Flux 0 or π in the Hubbard model on a chain with four-rings and five sites per cell

Spin-½ electrons move on an infinite one-dimensional lattice with sites A, B, C, D and E in each cell. Each cell's bonds, with the far end's cell offset in brackets, are of three types:
  α: A–E
  β: B–C, C–D, B–C(1), C–D(1)
  γ: B–E, E–D(1)
Coordination numbers are 1 for A, 3 for B, D and E, and 4 for C.

  H = −Σ_bonds t T_ij + Σ_sites U d_i,

with T_ij = Σ_σ (c†_iσ c_jσ + h.c.), n_i = n_i↑ + n_i↓ and d_i = n_i↑ n_i↓. Here t = 1 and U = 4. In a second model t has the opposite sign on E–D(1), in every cell. Which has the lower ground-state energy per site e, at n = 1/5, 2/5, 4/5, 1 and 6/5 electrons per site?

Bounds are rounded outwards (lower ones down, upper ones up). Gaps come from the printed numbers.

Only the product of signs around a ring matters. The mean diagonal element of the k-th power of the matrix −t_ij sums closed walks of k steps. For k = 2 to 6 it is 2.8, 0, 19.6, 0 and 161.2 in the first model, and 2.8, 0, 13.2, 0 and 74.8 in the second, so rings of four sites tell them apart.

Lower bounds come from Anderson's argument. In a symmetry-averaged state equivalent terms have equal means, so one cell of H − μ Σ n_i has the same mean as any cluster operator h with the same total coefficient for each type of term. That mean is at least the lowest level of h over all particle numbers. The equivalent sites are B ~ D. In the second model the symmetries may change signs of c, so within a type a hopping on a reversed bond counts with a minus sign. The coefficients are optimized on the sites A0 B0 C0 E0, and then on A0 B0 C0 E0 B1 C1 D1 D2, there with T_ij and S_i·S_j allowed on further pairs (S_i the spin at i), in 13 s a point. Sites are named by position, so B1 is site B of cell 1. Upper bounds are from matrix-product states of bond dimension up to 56. The gap between the two is given relative to the energy that the upper bound gains over uncorrelated sites, filled at random so as to minimize just the on-site terms.

For the first model at n = 4/5, with sites numbered from 1 as listed, the coefficients on four sites, at μ = 0.51, round to
  h = −T_14 − 4 T_23 − 2 T_24 + 4 d_1 + 8 d_2 + 4 d_3 + 4 d_4 − 0.51 n_1 − 1.02 n_2 − 0.51 n_3 − 0.51 n_4.
With 0, 1, 2, … electrons the lowest levels are about 0.00, −5.27, −8.58, −9.594, −9.592, −6.50, −2.37, 4.85, 14.90. The proved minimum gives e ≥ [−9.5940 + 0.51 × 4]/5 ≥ −1.511.

The table's other lower bounds, including all those on 8 sites, come from separate certificates that are not shown. Unless stated otherwise, what follows uses the better lower bound in each row.
n | model | lower bound, 4 sites | lower bound, 8 sites | upper bound | uncorrelated sites | gap
1/5 | first | −0.640 | −0.604 | −0.559 | 0 | 8.1%
1/5 | second | −0.640 | −0.519 | −0.463 | 0 | 12%
2/5 | first | −1.140 | −0.902 | −0.882 | 0 | 2.3%
2/5 | second | −1.140 | −0.846 | −0.789 | 0 | 7.2%
4/5 | first | −1.511 | −0.889 | −0.823 | 0 | 8.0%
4/5 | second | −1.511 | −1.001 | −0.928 | 0 | 7.9%
1 | first | −1.396 | −0.695 | −0.641 | 0 | 8.4%
1 | second | −1.396 | −0.797 | −0.728 | 0 | 9.5%
6/5 | first | −0.711 | −0.089 | −0.023 | 0.800 | 8.0%
6/5 | second | −0.711 | −0.201 | −0.128 | 0.800 | 7.9%

The second energy minus the first lies, at
  n = 1/5: between −0.519 + 0.559 = 0.04 and −0.463 + 0.604 = 0.141, so the first model is lower.
  n = 2/5: between −0.846 + 0.882 = 0.036 and −0.789 + 0.902 = 0.113, so the first model is lower.
  n = 4/5: between −1.001 + 0.823 = −0.178 and −0.928 + 0.889 = −0.039, so the second model is lower.
  n = 1: between −0.797 + 0.641 = −0.156 and −0.728 + 0.695 = −0.033, so the second model is lower.
  n = 6/5: between −0.201 + 0.023 = −0.178 and −0.128 + 0.089 = −0.039, so the second model is lower.
The 4-site bound has no ring in it, so it cannot tell the models apart. By continuity the two energies cross between n = 2/5 and 4/5.